Closed-form bounds for a C₂₀H₁₄ non-Kekulé diradical with four hexagons in the Hubbard model

The molecule is C₂₀H₁₄, with the SMILES [CH2]c1cc2c3c(ccc(-c4ccccc4)c3c1)[CH]C=C2. Its 20 carbons, numbered in that order, have one π orbital each, and the 23 bonds are 1–2–…–15, 16–17, 18–19–20, 2–17, 4–20, 5–16, 6–18, 9–16 and 10–15. The Hamiltonian is H = −t Σ hᵢⱼ + U Σ nᵢ↑nᵢ↓, where hᵢⱼ = Σσ (c†ᵢσ cⱼσ + h.c.) hops along a bond. Here t = 1 and U = 8, so energies are in units of t.

We bracket E₀, the lowest energy of this finite lattice model with 20 π electrons, from the bond graph and its spectrum. Working figures are rounded, while bounds come from interval arithmetic.

Bounds are rounded outwards (lower ones down, upper ones up), and working figures to the nearest. Gaps and percentages come from the printed bounds.

The graph is bipartite, with the 11 atoms 1, 3, 5, 7, 9, 11, 13, 15, 17, 18 and 20 on one sublattice and nine on the other, so by Lieb's theorem the ground state has spin 1. Its adjacency matrix A has two zero eigenvalues, and the others are ±x, where y = x² solves y⁹ − 23y⁸ + 220y⁷ − 1147y⁶ + 3589y⁵ − 6992y⁴ + 8498y³ − 6231y² + 2508y − 423 = 0. So x = 2.51625, 2.14628, 1.85094, 1.73205, 1.28294, 1.16594, 1 (twice) and 0.79413. Dropping the repulsion gives E₀ ≥ −2Σx ≥ −26.978.

Langer and Mattis's bound splits H − 40 by spin, into two copies of Tσ + 2Σsᵢ(nᵢσ − ½), where Tσ is one spin's hopping and sᵢ = 2nᵢ,−σ − 1 = ±1 is conserved. With s the diagonal matrix of those signs, each is at least −½tr√(A² + 4 − 2(As + sA)). Changing sign on one sublattice reverses only the last term, so by concavity it can be dropped:
E₀ ≥ 40 − tr√(A² + 4) ≈ 40 − 2(3.21427 + 2.93369 + 2.72506 + 2.64575 + 2.37612 + 2.31504 + 2×2.23607 + 2.15189) − 2×2 = −9.66792, and the certified bound is E₀ ≥ −9.668.

Counting closed walks avoids the eigenvalues. From tr A² = 46, Jensen's inequality gives E₀ ≥ 40 − 20√(23/10 + 4) ≥ −10.200. The graph has 23 bonds, 33 two-bond paths, 47 three-bond paths, seven three-armed stars and four 6-cycles, so tr A⁴ = 2×23 + 4×33 = 178 and tr A⁶ = 2×23 + 12×33 + 6×47 + 12×7 + 12×4 = 856. The Gauss rule with these moments of y = x² has nodes at the roots of 361y² − 2233y + 1923, 1.0340 and 5.1516, with weights 13.8508 and 6.1492. It can only overestimate √(y + 4), whose fourth derivative is negative, so E₀ ≥ −9.679, which recovers 98% of the 0.532 that Jensen lost.

For upper bounds, let the two spins fill the negative levels of −A with opposite staggered potentials ±Δ. At Δ = 3.7, with ω = √(x² + Δ²), each eigenvalue ±x contributes −x²/ω to the hopping energy and Δ/ω to the total staggered moment.

x | eigenvalues | ω | x²/ω | Δ/ω
2.51625 | 2 | 4.475 | 1.415 | 0.827
2.14628 | 2 | 4.277 | 1.077 | 0.865
1.85094 | 2 | 4.137 | 0.828 | 0.894
1.73205 | 2 | 4.085 | 0.734 | 0.906
1.28294 | 2 | 3.916 | 0.420 | 0.945
1.16594 | 2 | 3.879 | 0.350 | 0.954
1.00000 | 4 | 3.833 | 0.261 | 0.965
0.79413 | 2 | 3.784 | 0.167 | 0.978
0.00000 | 2 | 3.700 | 0.000 | 1.000

The hopping energy is −11.026, and the moment per atom is m = 0.9299. Each atom's double occupancy is (1 − mᵢ²)/4, and uneven moments only lower the total, so this spin-density wave's repulsion is at most 40(1 − m²) ≈ 5.411, and E₀ ≤ −5.615. A self-consistent unrestricted determinant reaches −5.625, with |n↑ − n↓| = 0.97 (1), 0.94 (3, 7, 8, 11, 12, 13, 14, 15, 17, 18, 19, 20) and 0.91 (2, 4, 5, 6, 9, 10, 16) on the atoms in brackets.

A product of singlets puts the six-electron ground state on the hexagons {2, 3, 4, 5, 16, 17} and {10, 11, 12, 13, 14, 15} (at most −2.0481 each) and the two-electron one on 6–18, 8–9 and 19–20 (4 − √20 = −0.4721 each), and leaves one electron on each of atoms 1 and 7. The other eight bonds average to zero, so E₀ ≤ −5.512.

With the unrestricted determinant, −9.668 ≤ E₀ ≤ −5.625, a gap of 72% of that state's binding energy from separate atoms. Redoing the closed-form constructions at other U gives:

U | E₀ ≥ | ≤ spin-density wave | ≤ product of singlets | gap to the best of these
0.5 | −24.835 | −24.505 | −19.847 | 1.3%
1 | −22.902 | −22.050 | −17.886 | 3.9%
2 | −19.619 | −17.285 | −14.527 | 14%
4 | −14.895 | −10.546 | −9.822 | 41%
16 | −5.446 | −2.857 | −2.859 | 90%